Density-matrix bounds for quintet OsH₂ as its Os–H bonds stretch, (10e, 8o)

The model geometry, chosen for the quintet, is C2v, with these bond lengths in Å: each Os–H 1.69. Angle: H1–Os–H2 142°. From there Os–H1 and Os–H2 are set to r = 1.4, 1.69, 2, 2.5, 2.9, 3.4 and 4.2 Å, the pieces moving rigidly. At each point H is the Coulomb Hamiltonian of 10 electrons in the 8 natural orbitals of a ⁵A₁ CASSCF/def2-SVP (core potential on Os) solution, with 4 inner orbitals (2 a₁, 1 b₁, 1 b₂) kept full. This finite model is defined by its integrals in double precision, and its lower bounds say nothing about the continuum.

Orbitals at 1.69 Å (C2v labels; main atomic weights):
1 (a₁): σ(Os–H); Os 5d 48%, Os 6s 35%
2 (a₁): σ(Os–H); Os 5d 48%, H 1s 45%
3 (b₂): σ(Os–H); H 1s 72%, Os 5d 25%
4 (b₂): σ*(Os–H); Os 5d 74%, H 1s 23%
5 (a₁), 6 (b₁), 7 (a₂): Os 5d
8 (a₁): σ*(Os–H); Os 6s 48%, H 1s 37%

E(r) is H's lowest quintet eigenvalue, in millihartree (mEh) from −90.937 hartree. The correlation energy will mean its depth below Φ, the high-spin determinant of these orbitals with most weight in that state. How do the lower bounds hold up along this path, and what do they prove about its shape?

Energy bounds are rounded outwards (lower ones down, upper ones up). The gaps and percentages that follow come from the printed numbers.

⟨H⟩ is linear in the one- and two-electron density matrices (the moments), so its minimum under conditions that every state obeys is a lower bound, here certified in interval arithmetic. The minimizing moments are called the optimum. With annihilators a, occupations n = a†a and their total N, ⟨B†B⟩ ≥ 0 for any linear combination B of monomials aa (D), a†a† (Q) or a†a (G). For aaa (T1) or a†aa (T2), the three-electron terms cancel in ⟨B†B + BB†⟩ ≥ 0. T2′ is ⟨B†B + CC†⟩ ≥ 0, where C is of type a†aa and B adds single annihilators to it. The moments are averaged over the quintet (Ψ's below, too), and obey the sum rules ⟨S²⟩ = 6 and ⟨X(N − 10)⟩ = 0 for X = 1 or a†a.

Full CI gives the trial state Ψ (⁵A₁), which is numerically exact, so the gaps below are the lower bounds' own slack.
r | natural occupations | weight of Φ | correlation energy | E ≤
1.4 Å | 2.00 1.99 1.99 1.01 1.00 1.00 1.00 0.02 | 0.99 | 17.0 | 67.166
1.69 Å | 2.00 1.98 1.98 1.01 1.00 1.00 1.00 0.03 | 0.98 | 19.2 | −19.530
2 Å | 2.00 1.97 1.97 1.01 1.00 1.00 1.00 0.05 | 0.96 | 24.0 | −0.36
2.5 Å | 2.00 1.95 1.88 1.01 1.00 1.00 1.00 0.16 | 0.90 | 45.0 | 79.80
2.9 Å | 2.00 1.96 1.33 1.01 1.00 1.00 1.00 0.70 | 0.59 | 179 | 114.73
3.4 Å | 2.00 2.00 1.08 1.00 1.00 1.00 0.99 0.93 | 0.47 | 267 | 115.96
4.2 Å | 2.00 2.00 1.01 1.00 1.00 1.00 1.00 0.99 | 0.35 | 331 | 114.33
At 2.9 Å, 3.4 Å and 4.2 Å, Φ is a poor reference. It may lie well above the Hartree–Fock determinant, which would make the relative gaps there look smaller.

Lower bounds, with each gap as a share of the correlation energy:
r | DQ | DQG | DQG+T1 | DQG+T1+T2′
1.4 Å | −83.8 (888%) | 56.65 (62%) | 61.59 (33%) | 66.849 (1.9%)
1.69 Å | −166.4 (765%) | −32.13 (66%) | −27.60 (42%) | −19.908 (2.0%)
2 Å | −160.6 (668%) | −22.0 (90%) | −17.87 (73%) | −4.21 (16%)
2.5 Å | −243 (717%) | 50.3 (66%) | 56.1 (53%) | 71.93 (17%)
2.9 Å | −369 (270%) | 84.3 (17%) | 90.7 (13%) | 103.29 (6.4%)
3.4 Å | −418 (200%) | 93.9 (8.3%) | 95.5 (7.7%) | 105.78 (3.8%)
4.2 Å | −462 (174%) | 100.28 (4.2%) | 100.44 (4.2%) | 109.71 (1.4%)
mean seconds | 0.2 | 0.3 | 0.8 | 4.2

Next is the DQG optimum, uncertified. An eigenvalue is the least value of a condition's mean square over B with coefficients of norm 1 (– if above −10⁻⁵). At 1.69 Å, 2 Å, 2.5 Å, 2.9 Å, 3.4 Å and 4.2 Å another quintet is so close that the optimum may resemble a mixture of states.
r | DQG gap | largest difference from Ψ's occupations | T1 eigenvalue | T2 eigenvalue | gap closed by T1
1.4 Å | 10.516 | 0.014 | −0.0080 | −0.015 | 47%
1.69 Å | 12.60 | 0.16 | −0.011 | −0.019 | 36%
2 Å | 21.64 | 0.62 | −0.014 | −0.063 | 19%
2.5 Å | 29.5 | 0.66 | −0.043 | −0.087 | 20%
2.9 Å | 30.43 | 0.43 | −0.12 | −0.17 | 21%
3.4 Å | 22.06 | 0.60 | −0.13 | −0.21 | 7.3%
4.2 Å | 14.05 | 0.67 | −0.13 | −0.22 | 1.1%

At 1.69 Å, Ψ has the leading weights |22211110⟩ 0.980, |21121111⟩ 0.0056, |22011112⟩ 0.0049 (digits are occupations of that point's natural orbitals, in order). The DQG optimum violates T1, for example on orbitals 2, 3 [σ(Os–H)], 6, 7 [Os 5d] and 8 [σ*(Os–H)]. Take B₁ = a₈↓a₇↑a₆↑ and B₂ = a₈↓a₃↑a₂↑ (braces are anticommutators).
rounded mean of | Ψ | DQG
{B₁†, B₁} = n₆↑n₇↑n₈↓ + (1−n₆↑)(1−n₇↑)(1−n₈↓) = 1 − n₆↑ − n₇↑ − n₈↓ + n₆↑n₇↑ + n₆↑n₈↓ + n₇↑n₈↓ | 0.333 | 0.301
{B₂†, B₂} = n₂↑n₃↑n₈↓ + (1−n₂↑)(1−n₃↑)(1−n₈↓) | 0.002 | −0.001
{B₁†, B₂} = [n₈↓ + (1−n₈↓)]a†₆↑a†₇↑a₃↑a₂↑ = a†₆↑a†₇↑a₃↑a₂↑ | 0.004 | 0.032
The last column's −0.001 for B₂ is already impossible, and the cross term makes it worse. For B = B₁ − 6B₂, ⟨B†B + BB†⟩ = 0.301 − 36×0.001 − 12×0.032 = −0.119, against 0.357 in Ψ. Alone, this 2×2 block gives E ≥ −31.98, closing 1.2% of the gap.

That optimum also violates T2, for example on orbitals 3 [σ(Os–H)], 5 [Os 5d] and 8 [σ*(Os–H)]. Take B₁ = a†₅↑a₈↑a₃↑ and B₂ = a†₅↓a₈↑a₃↓.
rounded mean of | Ψ | DQG
{B₁†, B₁} = n₃↑(1−n₅↑)n₈↑ + (1−n₃↑)n₅↑(1−n₈↑) = n₅↑ − n₃↑n₅↑ + n₃↑n₈↑ − n₅↑n₈↑ | 0.005 | −0.001
{B₂†, B₂} = n₃↓(1−n₅↓)n₈↑ + (1−n₃↓)n₅↓(1−n₈↑) | 0.005 | −0.001
{B₁†, B₂} = −[n₈↑ + (1−n₈↑)]a†₃↑a†₅↓a₅↑a₃↓ = −a†₃↑a†₅↓a₅↑a₃↓ | 0.000 | −0.005
The last column's −0.001 for B₁ is already impossible, and the cross term makes it worse. For B = B₁ + B₂, ⟨B†B + BB†⟩ = −0.001 − 0.001 − 2×0.005 = −0.012, against 0.010 in Ψ. Alone, this 2×2 block gives E ≥ −32.01, closing 1.0% of the gap.

At 2.9 Å, where the DQG gap is largest in mEh, Ψ has the leading weights |22211110⟩ 0.591, |22011112⟩ 0.265, |22101112⟩ 0.057. The DQG optimum violates T1, for example on orbitals 3 [σ(Os–H)] and 4 [σ*(Os–H)]. For B = a₄↓a₄↑a₃↑, {B†, B} = n₃↑n₄↑n₄↓ + (1−n₃↑)(1−n₄↑)(1−n₄↓) = 1 − n₃↑ − n₄↑ − n₄↓ + n₃↑n₄↑ + n₃↑n₄↓ + n₄↑n₄↓ has the mean 0.063 in Ψ, but −0.017 in that optimum. Alone, this inequality gains next to nothing.

That optimum also violates T2, for example on orbitals 3 [σ(Os–H)], 6, 7 [Os 5d] and 8 [σ*(Os–H)]. Take B₁ = a†₈↓a₈↑a₆↓ and B₂ = a†₇↓a₈↑a₃↓.
rounded mean of | Ψ | DQG
{B₁†, B₁} = n₆↓n₈↑(1−n₈↓) + (1−n₆↓)(1−n₈↑)n₈↓ = n₈↓ + n₆↓n₈↑ − n₆↓n₈↓ − n₈↑n₈↓ | 0.026 | 0.056
{B₂†, B₂} = n₃↓(1−n₇↓)n₈↑ + (1−n₃↓)n₇↓(1−n₈↑) | 0.026 | 0.032
{B₁†, B₂} = −[n₈↑ + (1−n₈↑)]a†₆↓a†₇↓a₈↓a₃↓ = −a†₆↓a†₇↓a₈↓a₃↓ | 0.000 | 0.056
In the last column the cross term's size exceeds the Cauchy–Schwarz limit √(0.056×0.032) = 0.042. For B = B₁ − B₂, ⟨B†B + BB†⟩ = 0.056 + 0.032 − 2×0.056 = −0.024, against 0.052 in Ψ. Alone, this 2×2 block gains next to nothing.

At 4.2 Å, Ψ has the leading weights |22211110⟩ 0.353, |22011112⟩ 0.340, |22111102⟩ 0.083. The DQG optimum violates T1, for example on orbitals 3 [σ(Os–H)], 6 [Os 5d] and 8 [nonbonding]. Take B₁ = a₈↑a₆↓a₃↑ and B₂ = a₈↓a₆↑a₃↑.
rounded mean of | Ψ | DQG
{B₁†, B₁} = n₃↑n₆↓n₈↑ + (1−n₃↑)(1−n₆↓)(1−n₈↑) = 1 − n₃↑ − n₆↓ − n₈↑ + n₃↑n₆↓ + n₃↑n₈↑ + n₆↓n₈↑ | 0.051 | 0.097
{B₂†, B₂} = n₃↑n₆↑n₈↓ + (1−n₃↑)(1−n₆↑)(1−n₈↓) | 0.079 | 0.023
{B₁†, B₂} = [n₃↑ + (1−n₃↑)]a†₆↓a†₈↑a₈↓a₆↑ = a†₆↓a†₈↑a₈↓a₆↑ | 0.024 | 0.102
In the last column the cross term's size exceeds the Cauchy–Schwarz limit √(0.097×0.023) = 0.047. For B = B₁ − B₂, ⟨B†B + BB†⟩ = 0.097 + 0.023 − 2×0.102 = −0.084, against 0.082 in Ψ. Alone, this 2×2 block gains next to nothing.

One point's lower bound and another's upper bound enclose E(4.2 Å) − E(1.69 Å), which the trial energies put at 133.86.
conditions | at least | at most | width over that
DQG | 100.28 − (−19.530) = 119.81 | 114.33 − (−32.13) = 146.46 | 20%
DQG+T1 | 100.44 − (−19.530) = 119.97 | 114.33 − (−27.60) = 141.93 | 16%
DQG+T1+T2′ | 109.71 − (−19.530) = 129.24 | 114.33 − (−19.908) = 134.238 | 3.7%
DQG+T1 proves that 1.69 Å is the lowest of these points in this orbital space, whereas DQG cannot rule out 2 Å.